Two atoms in a one-dimensional trap with a point barrier

Atoms A and B of masses 4 and 1 move on a continuous line, each in a harmonic trap with ħ = ω = 1, at whose centre sits a fixed point barrier C. Pairs repel by gδ(x − x′), with g(AB) = 0.5, g(AC) = 3 and g(BC) = 2. E is the lowest level of odd parity.

Bounds are rounded outwards (lower ones down, upper ones up). Gaps come from the printed numbers.

In mass-scaled coordinates this is a plane oscillator, where a pair of reduced mass μ makes a δ line of strength γ = g√μ: 0.5√(4/5) = 0.44721 for AB, 3√4 = 6.0000 for AC and 2√1 = 2.0000 for BC. Each ordering fills a wedge of angle φ, with cos²φ = (4/5) × 4/4² = 1/5 (63.435°) for BAC, cos²φ = (4/5) × 1/1² = 4/5 (26.565°) for ABC and φ = 90° for ACB. Free levels are 2, 2, 4, 4, 4, 4, 6, 6, …, and hard cores on all three pairs give 1 + 180°/90.000° in ACB, so 2 ≤ E ≤ 3.

In the free states with (1, 0) and (0, 1) quanta along and across AB, √π V = 0.44721 × [[1, 0], [0, 0]] + 6.0000 × [[1/5, 2/5], [2/5, 4/5]] + 2.0000 × [[4/5, −2/5], [−2/5, 1/5]] ≈ [[3.247, 1.600], [1.600, 5.200]], with eigenvalues 2.349 and 6.098, so first order estimates 2 + 2.349/√π = 3.325, beyond even the hard-core value.

Weinstein weakens each line by letting it act on only n Hermite modes. With G their free resolvent, each negative eigenvalue of 1/γ + G(ε) is a level lifted above ε. Take ε = 2.67 and the mode x exp(−x²/2), which leaves 1.17 for the motion across. On one line G = Γ(−0.335)/2Γ(0.165) = −0.3601. Between lines whose directions differ by θ, √π G = Σⱼ C(2j, j) 4⁻ʲ cos²ʲ⁻¹θ (cos²θ − 2j sin²θ)/(2j + 2 − ε):
AB and AC, θ = 63.435°: √(1/5) × [−1/0.67 − (7/10)/1.33 − (9/40)/3.33 − (23/400)/5.33 − (217/16000)/7.33 + …], so the whole series gives G = −0.5297
AB and BC, θ = 26.565°: √(4/5) × [−1/0.67 + (1/5)/1.33 − (2/25)/5.33 − (14/125)/7.33 + …], so G = −0.7233
AC and BC, θ = 180° − 90.000°: G = 0 at a right angle.
On AB, AC and BC, 1/γ + G = [[2.2361 − 0.3601, −0.5297, −0.7233], [−0.5297, 0.1667 − 0.3601, 0], [−0.7233, 0, 0.5000 − 0.3601]], with eigenvalues −0.406, −0.012 and 2.24. Of two free levels under 2.67, none can stay, so E ≥ 2.67. At 2.72, [[1.945, −0.509, −0.668], [−0.509, −0.125, 0], [−0.668, 0, 0.208]] lifts one of two, too few.

Rayleigh–Ritz with polynomials in each wedge's polar coordinates gives upper bounds. Gaps are relative to the shift from 2, about 0.679.
n | trial functions | lower | upper | gap | time
1 | 6 | 2.67 | 2.84 | 25% | 0.11 s
2 | 18 | 2.6784 | 2.6827 | 0.63% | 0.15 s
4 | 60 | 2.678509 | 2.678530 | 0.0031% | 0.19 s
8 | 126 | 2.6785232 | 2.6785259 | 0.00040% | 0.31 s
16 | 270 | 2.67852535 | 2.67852579 | 6.5×10⁻⁵% | 0.76 s
So 2.67852535 ≤ E ≤ 2.67852579. Eight modes give 2.583 without AB (whose trial ⟨V⟩ is 0.041), 2.033 without AC (whose trial ⟨V⟩ is 0.027) and 2.156 without BC (whose trial ⟨V⟩ is 0.209).

The same methods enclose the other low levels of this symmetry.
level | free | bounds (lower at n = 8) | all cores hard
second | 2 | [2.968884, 2.968906] | 1 + 180°/63.435° ≈ 3.838 in BAC
third | 4 | [4.489569, 4.489576] | 3 + 180°/90.000° ≈ 5.000 in ACB
fourth | 4 | [4.650214, 4.650220] | 1 + 360°/90.000° ≈ 5.000 in ACB
fifth | 4 | [4.915293, 4.915359] | 3 + 180°/63.435° ≈ 5.838 in BAC
sixth | 4 | [4.944925, 4.944938] | 1 + 360°/63.435° ≈ 6.675 in BAC

Scaling all couplings:
g(AB), g(AC), g(BC) | lower at n = 16 | upper
0.05, 0.3, 0.2 | 2.1233814 | 2.1233815
0.25, 1.5, 1 | 2.4667409 | 2.4667413
1, 6, 4 | 2.8298138 | 2.8298143
5, 30, 20 | 2.9635832 | 2.9635839